A two-dimensional donor with Rashba coupling, in a Zeeman field

In effective atomic units, H = ½p² + ½(σ_xp_y − σ_yp_x) − 2σ_z − 1/r, with Pauli matrices σ. Enclose E, the lowest level with J_z = L_z + σ_z/2 = 1/2, in the 2D continuum.

Bounds, including intermediate ones, are rounded outwards (lower ones down, upper ones up), and each ε up to which W ≥ 0 is proved is rounded down. Gaps and percentages come from the printed numbers.

Without the attraction, H₀ has the lowest band ½p² − √((½p_y)² + (½p_x)² + 2²). At its minimum the spin lies along the field, and the energy is E₀ = −2.

Absorbing the coupling into a matrix gauge field costs at most (0.25 + 0.25)/2, so the diamagnetic inequality gives E ≥ −2 − 0.25 − 2 = −4.25. Giving 0.445p² to the attraction puts its lowest level in this sector, n = 1/2, at −2/0.89. Then the band of H₀ − 0.445p² starts at −0.5²/0.22 − 0.11·2²/0.5 ≥ −2.017. Together, E ≥ −4.265. From above, the trial function e^(−λr) with n, m, spin = 1/2, 0, ↑ has ⟨H⟩ = 0.5λ² − 2λ − 2, and λ = 2 gives E ≤ −4.

To prove E ≥ ε, show that H − ε has no negative eigenvalue. For a share t of the kinetic energy, write H − ε = [t(p² + λ²)/2 − 1/r] + W. The bracket is diagonal in the Sturmians, which are Coulomb functions with the common exponent λ and ⟨1/r⟩ = 1. Its entries are tλn − 1, with n = radial nodes + |m| + ½, so only the first few are negative. If W ≥ 0, then W ≥ WP(PWP)⁻¹PW for any projector P (Aronszajn), and with P on a few Sturmians that leaves a finite matrix. For one function φ, with w = ⟨s, Wφ⟩ on each Sturmian s, the determinant changes sign, so that one negative eigenvalue is lifted, if ⟨φ, Wφ⟩ + Σw²/(tλn − 1) < 0. Sturmians left out of a table have w = 0.

Take t = 0.878, λ = 2.2 and ε = −4.131. Then the band of H₀ − 0.439p² starts at −0.5²/0.244 − 0.122·2²/0.5 ≥ −2.00060. That is at least ε + tλ²/2 = −2.00624, so W ≥ 0. For the single Sturmian φ with n, m, spin = 1/2, 0, ↑,
  Wφ = [0.1342/r + 1.711 + ½(σ_xp_y − σ_yp_x) − 2σ_z]φ.
The table has each operator's element between s and φ at λ = 1. By scaling, w is their sum with the weights 1.711/2.2 ≈ 0.77773, 0.5 and −2/2.2 ≈ −0.90909, plus 0.1342 for s = φ.
s (n, m, spin) | overlap | σ_xp_y − σ_yp_x | σ_z | w | tλn − 1 | w²/(tλn − 1)
1/2, 0, ↑ | 1/2 | 0 | 1/2 | 0.06852 | −0.0342 | −0.1373
3/2, 0, ↑ | −1/2 | 0 | −1/2 | 0.06568 | 1.8974 | 0.002274
3/2, 1, ↓ | 0 | √2/2 | 0 | 0.3536 | 1.8974 | 0.06590
The last column and ⟨φ, Wφ⟩ = 0.06852 add up to −6.1e-4 < 0. That lifts the bracket's only negative entry, so E ≥ −4.131.

A mixture φ = Σ c·s does better, at t = 0.67, λ = 2.5 and ε = −4.12. Then the band of H₀ − 0.335p² starts at −2. That covers ε + tλ²/2 = −2.02625. With ⟨X⟩ for ⟨s, Xφ⟩ at λ = 2.5,
  w = ⟨s, Wφ⟩ = 0.825·n·c + 0.995⟨1⟩ + 0.5⟨σ_xp_y − σ_yp_x⟩ − 2⟨σ_z⟩.
s (n, m, spin) | c | ⟨1⟩ | ⟨σ_xp_y − σ_yp_x⟩ | ⟨σ_z⟩ | w | tλn − 1 | w²/(tλn − 1)
1/2, 0, ↑ | 15 | 3.200 | −0.7071 | 3.200 | 2.618 | −0.1625 | −42.18
3/2, 0, ↑ | −1 | −3.600 | 0 | −3.600 | 2.381 | 1.5125 | 3.748
3/2, 1, ↓ | −1 | −0.60000 | 10.607 | 0.60000 | 2.269 | 1.5125 | 3.404
5/2, 0, ↑ | 0 | 0.4000 | 0.7071 | 0.4000 | −0.04845 | 3.1875 | 7.4e-4
5/2, 1, ↓ | 0 | 0.34641 | −1.2247 | −0.34641 | 0.4251 | 3.1875 | 0.057
Here Σ cw = 34.62 and the last column sums to −34.97. Their total is negative, so E ≥ −4.12.

Now P takes all Sturmians with n ≤ N. The upper bound is Rayleigh–Ritz's in the same shells, with its own λ, and both are checked in interval arithmetic.
N | functions | λ | t | lower | upper | gap/binding | seconds, given λ
1/2 | 1 | 2.2 | 0.878 | −4.131 | −4.00 | 0.062 | 0.01
3/2 | 3 | 2.6 | 0.62 | −4.10966 | −4.10908 | 2.7e-4 | 0.009
5/2 | 5 | 2.6 | 0.62 | −4.109491 | −4.109453 | 1.8e-5 | 0.009
9/2 | 9 | 2.6 | 0.62 | −4.1094786460 | −4.1094786413 | 2.2e-9 | 0.009
The binding energy obeys 2.1094786413 ≤ E₀ − E ≤ 2.1094786460, and relative gaps use its lower end. The earlier lower bounds fall short of the best upper one by 6.7% (diamagnetic inequality), 7.4% (shared kinetic energy), 1.0% (one-function projection) and 0.50% (mixture).

Perturbation theory from −2 adds −2 at first order, and −0.25 (|m| = 1) at second order. Its total, −4.250, is below the best lower bound by 6.7% of the binding energy.

At N = 5/2 and λ = 2.6, a small t leaves more Sturmians with tλn < 1, and a large t makes W ≥ 0 fail sooner:
t | 1/(tλ) | W ≥ 0 is proved up to ε = | lower
0.06 | 6.41 | −2.203 | none found
0.2 | 1.92 | −2.676 | −4.10974
0.3 | 1.28 | −3.014 | −4.10958
0.62 | 0.620 | −4.096 | −4.109491
0.81 | 0.475 | −4.738 | −4.738

The best Ritz function's moments (uncertified), with the first trial's in brackets, are ⟨1/r⟩ ≈ 4.11 (4.00), ⟨r⟩ ≈ 0.481 (0.500), ⟨σ_xp_y − σ_yp_x⟩ ≈ −0.445 (0) and ⟨σ_z⟩ ≈ 0.971 (1.00). The weights of abs(m) = 0 and 1 are 0.9857 and 0.0143.

Varying the Zeeman field:
Zeeman field | E₀ | binding at least | at most
0 | −0.125 | 2.1149 | 2.1150
1 | −1 | 2.1490 | 2.1491
2 | −2 | 2.1094 | 2.1095
4 | −4 | 2.0725 | 2.0726
8 | −8 | 2.0440 | 2.0441
So the binding energy isn't monotonic in it.

The sector's lowest level of H + gσ_z is concave in g, and its slope is the mean ⟨σ_z⟩. So the chords between lower bounds at ±g and E ≤ −4.1094786413 enclose that mean.
g | lower at g | lower at −g | mean ≥ | ≤
0.6 | −3.5300381580 | −4.6947652930 | 0.9657 | 0.9755
0.06 | −4.0512215487 | −4.1677925184 | 0.97095 | 0.97190
0.006 | −4.1036503336 | −4.1153075259 | 0.971384 | 0.971481